Lattice gas on the layered tetragonal lattice, with V₁, V₂, V₃, V₄ and V₆

The infinite layered tetragonal lattice consists of the integer points (x, y, z), with metric R² = 2x² + 2y² + 3z². Each site has an occupation n = 0 or 1, and H = Σ V nᵢnⱼ, counting each pair once, with couplings labelled by symmetry class.

class | R² | example | pairs per site
1 | 2 | (0,0,0) to (1,0,0) | 2
2 | 3 | (0,0,0) to (0,0,1) | 1
3 | 4 | (0,0,0) to (1,1,0) | 2
4 | 5 | (0,0,0) to (1,0,1) | 4
6 | 8 | (0,0,0) to (2,0,0) | 2

Bound the least energy per site E₀ at each density θ from 0 to 1/2, for (V₁, V₂, V₃, V₄, V₆) = (10, 3, 3, 4, 3), (4, −2, 2, −2, 3), (6, 2, 2, 2, 1) and (6, 2, 5, 2, 2).

With spatial averages θ = ⟨n⟩ and P = ⟨nᵢnⱼ⟩, the energy per site is E = 2V₁P₁ + V₂P₂ + 2V₃P₃ + 4V₄P₄ + 2V₆P₆. An inequality that holds in every state of a small cluster can be averaged over all the cluster's symmetry images. That makes it a linear constraint on these moments in any configuration, periodic or not. Below, a, b, c, … are the values on a cluster's sites, in order, and brackets give the classes of their pairs. Coexisting domains of two structures attain the chord between their points (θ, E). Kanamori's method proves a chord to be E₀ by writing E minus the chord as a sum of nonnegative terms.

For (10, 3, 3, 4, 3), E = 20P₁ + 3P₂ + 6P₃ + 16P₄ + 6P₆. A search of periodic cells suggests these structures, with moments (θ, P₁, P₂, P₃, P₄, P₆):
I: the empty lattice; (0, 0, 0, 0, 0, 0); E = 0
II: particles only where x + 2y + 3z ≡ 0 mod 6 (6-site cell, space group C2/m); (1/6, 0, 0, 0, 0, 0); E = 0
III: particles only where x − y + 2z ≡ 0 mod 4 (4-site cell, space group Cmmm); (1/4, 0, 0, 1/8, 0, 0); E = 3/4
IV: particles only where x − y ≡ 0 mod 3 (3-site cell, space group Cmmm); (1/3, 0, 1/3, 1/6, 0, 0); E = 2
V: particles only where x + y ≡ 0 mod 2 (2-site cell, space group P4/mmm); (1/2, 0, 1/2, 1/2, 0, 1/2); E = 15/2

Chord I–II is exact, as E = 20P₁ + 3P₂ + 6P₃ + 16P₄ + 6P₆ ≥ 0.
On the 6-site cluster a (0,−1,0), b (−1,0,0), c (0,0,0), d (1,0,0), e (0,1,0), f (0,0,1) [ac, bc, cd, ce in class 1; cf in 2; ab, ad, be, de in 3; af, bf, df, ef in 4; ae, bd in 6], the integer N = a+b+c+d+e+f has ⟨N⟩ = 6θ and ⟨N²⟩ = 6θ + 8P₁ + 2P₂ + 8P₃ + 8P₄ + 4P₆, so (N−1)(N−2) ≥ 0 gives L₁ = 1 − 6θ + 4P₁ + P₂ + 4P₃ + 4P₄ + 2P₆ ≥ 0.
Chord II–III is exact, as E − (9θ − 3/2) = (3/2)L₁ + 14P₁ + (3/2)P₂ + 10P₄ + 3P₆ ≥ 0.
On the 4-site cluster a (−1,0,0), b (0,0,0), c (1,0,0), d (0,0,1) [ab, bc in 1; bd in 2; ad, cd in 4; ac in 6], N = a+b+c+d has ⟨N⟩ = 4θ and ⟨N²⟩ = 4θ + 4P₁ + 2P₂ + 4P₄ + 2P₆, so (N−1)(N−2) ≥ 0 gives L₂ = 1 − 4θ + 2P₁ + P₂ + 2P₄ + P₆ ≥ 0.
Chord III–IV is exact, as E − (15θ − 3) = (3/2)L₁ + (3/2)L₂ + 11P₁ + 7P₄ + (3/2)P₆ ≥ 0.
On (0,0,0), (2,0,0), (1,0,1) [ac, bc in 4; ab in 6], (a+b+c−1)(a+b+c−2) ≥ 0 gives L₃ = 1 − 3θ + 2P₄ + P₆ ≥ 0.
On the square a (0,0,0), b (1,0,0), c (0,1,0), d (1,1,0) [ab, ac, bd, cd in 1; ad, bc in 3], N = a+b+c+d has ⟨N⟩ = 4θ and ⟨N²⟩ = 4θ + 8P₁ + 4P₃, so (N−1)(N−2) ≥ 0 gives L₄ = 1 − 4θ + 4P₁ + 2P₃ ≥ 0.
Chord IV–V is exact, as E − (33θ − 9) = 3L₂ + 3L₃ + 3L₄ + 2P₁ + 4P₄ ≥ 0.

So at chemical potential μ the ground state has θ = 1/6 for 0 < μ < 9, θ = 1/4 for 9 < μ < 15 and θ = 1/3 for 15 < μ < 33. A linear program at fixed θ also bounds E₀, starting from the range that the one-site moment leaves each term alone (Fréchet's inequalities). The table gives its bound at the θ of II, III, IV and V as larger clusters are admitted, and the worst gap there, relative to the 21/4 by which V beats a random arrangement with the same θ, which has E = 51/4.

θ | 1/6 | 1/4 | 1/3 | 1/2 | gap
each term alone (Fréchet) | 0 | 0 | 0 | 0 | 143%
plus L on ≤ 3 sites | 0 | 0 | 0 | 3 | 86%
plus L on ≤ 4 sites | 0 | 0 | 2 | 15/2 | 14%
plus L on ≤ 6 sites | 0 | 3/4 | 2 | 15/2 | 0

For (4, −2, 2, −2, 3), E = 8P₁ − 2P₂ + 4P₃ − 8P₄ + 6P₆. The candidates are:
I: θ = 0, E = 0
VI: particles only at (0,0,0), (2,1,0), (1,2,0), (1,1,1), with periods (0,0,2), (2,2,1), (2,−2,1) (16-site cell, space group I4/mcm); (1/4, 0, 0, 1/16, 1/8, 0); E = −3/4
VII: particles only where x + y − z ≡ 0 mod 3 (3-site cell, space group C2/m); (1/3, 0, 0, 1/6, 1/6, 0); E = −2/3
VIII: particles only where x − y ≡ 0, 1 mod 4 (4-site cell, space group Pmma); (1/2, 1/4, 1/2, 1/4, 1/4, 0); E = 0

On the sites of L₂, N = a+b+c−d has ⟨N⟩ = 2θ and ⟨N²⟩ = 4θ + 4P₁ − 2P₂ − 4P₄ + 2P₆, so N(N−1) ≥ 0 gives L₅ = θ + 2P₁ − P₂ − 2P₄ + P₆ ≥ 0.
On a (0,−1,0), b (−1,0,0), c (1,0,0), d (0,1,0), e (0,0,1) [ab, ac, bd, cd in 3; ae, be, ce, de in 4; ad, bc in 6], N = a+b+c+d−e has ⟨N⟩ = 3θ and ⟨N²⟩ = 5θ + 8P₃ − 8P₄ + 4P₆, so N(N−1) ≥ 0 gives L₆ = θ + 4P₃ − 4P₄ + 2P₆ ≥ 0.
Chord I–VI is exact, as E + 3θ = 2L₅ + L₆ + 4P₁ + 2P₆ ≥ 0.
On the sites of L₁, N = a+b+c+d+e−f has ⟨N⟩ = 4θ and ⟨N²⟩ = 6θ + 8P₁ − 2P₂ + 8P₃ − 8P₄ + 4P₆, so (N−1)(N−2) ≥ 0 gives L₇ = 1 − 3θ + 4P₁ − P₂ + 4P₃ − 4P₄ + 2P₆ ≥ 0.
Chord VI–VII is exact, as E − (θ − 1) = 2L₅ + L₇ + P₂ + 2P₆ ≥ 0.
On (0,0,0), (2,0,0), (1,1,0) [ac, bc in 3; ab in 6], (a+b−c)(a+b−c−1) ≥ 0 gives L₈ = θ − 2P₃ + P₆ ≥ 0.
Chord VII–VIII is exact, as E − (4θ − 2) = 2L₇ + 2L₈ ≥ 0.
So θ = 1/4 for −3 < μ < 1 and θ = 1/3 for 1 < μ < 4. At θ = 1/2 the linear program's bound, with Fréchet's inequalities always kept, drops from 0 to −1 without L₇ and −1/2 without L₈. No other single L matters there.

For (6, 2, 2, 2, 1), E = 12P₁ + 2P₂ + 4P₃ + 8P₄ + 2P₆. The candidates are:
I: θ = 0, E = 0
II: θ = 1/6, E = 0
IX: particles only at (0,0,0), with periods (1,1,1), (1,−1,1), (−1,1,1) (4-site cell, space group I4/mmm); (1/4, 0, 0, 0, 0, 1/4); E = 1/2
IV: θ = 1/3, E = 4/3
V: θ = 1/2, E = 4

Chord I–II is exact, as E = 12P₁ + 2P₂ + 4P₃ + 8P₄ + 2P₆ ≥ 0.
Chord II–IX is exact, as E − (6θ − 1) = L₁ + 8P₁ + P₂ + 4P₄ ≥ 0.
On a (−1,0,0), b (0,0,0), c (1,0,0), d (0,1,0), e (0,0,1) [ab, bc, bd in 1; be in 2; ad, cd in 3; ae, ce, de in 4; ac in 6], N = a+b+c+d+e has ⟨N⟩ = 5θ and ⟨N²⟩ = 5θ + 6P₁ + 2P₂ + 4P₃ + 6P₄ + 2P₆, so (N−1)(N−2) ≥ 0 gives L₉ = 1 − 5θ + 3P₁ + P₂ + 2P₃ + 3P₄ + P₆ ≥ 0.
Chord IX–IV is exact, as E − (10θ − 2) = 2L₉ + 6P₁ + 2P₄ ≥ 0.
Chord IV–V is exact, as E − (16θ − 4) = 2L₂ + 2L₄ + 4P₄ ≥ 0.
So θ = 1/6 for 0 < μ < 6, θ = 1/4 for 6 < μ < 10 and θ = 1/3 for 10 < μ < 16. At θ = 1/2 the linear program's bound drops from 4 to 3 without L₂ and 3 without L₄. No other single L matters there.

For (6, 2, 5, 2, 2), E = 12P₁ + 2P₂ + 10P₃ + 8P₄ + 4P₆. The candidates are:
I: θ = 0, E = 0
II: θ = 1/6, E = 0
IX: θ = 1/4, E = 1
IV: θ = 1/3, E = 7/3
X: particles only where y + z ≡ 0 mod 2 (2-site cell, space group Cmmm); (1/2, 1/4, 0, 0, 1/4, 1/2); E = 7

Chord I–II is exact, as E = 12P₁ + 2P₂ + 10P₃ + 8P₄ + 4P₆ ≥ 0.
Chord II–IX is exact, as E − (12θ − 2) = 2L₁ + 4P₁ + 2P₃ ≥ 0.
Chord IX–IV is exact, as E − (16θ − 3) = 2L₁ + L₄ ≥ 0.
On the sites of L₁, N = a+b+c+d+e+f has ⟨N⟩ = 6θ and ⟨N²⟩ = 6θ + 8P₁ + 2P₂ + 8P₃ + 8P₄ + 4P₆, so (N−2)(N−3) ≥ 0 gives L₁₀ = 3 − 12θ + 4P₁ + P₂ + 4P₃ + 4P₄ + 2P₆ ≥ 0.
Chord IV–X is exact, as E − (28θ − 7) = L₄ + 2L₁₀ ≥ 0.
So θ = 1/6 for 0 < μ < 12, θ = 1/4 for 12 < μ < 16 and θ = 1/3 for 16 < μ < 28. At θ = 1/2 the linear program's bound drops from 7 to 51/8 without L₄ and 36/7 without L₁₀. No other single L matters there.

The searches whose results were kept took 0.1 s, with candidate clusters and inequalities already listed.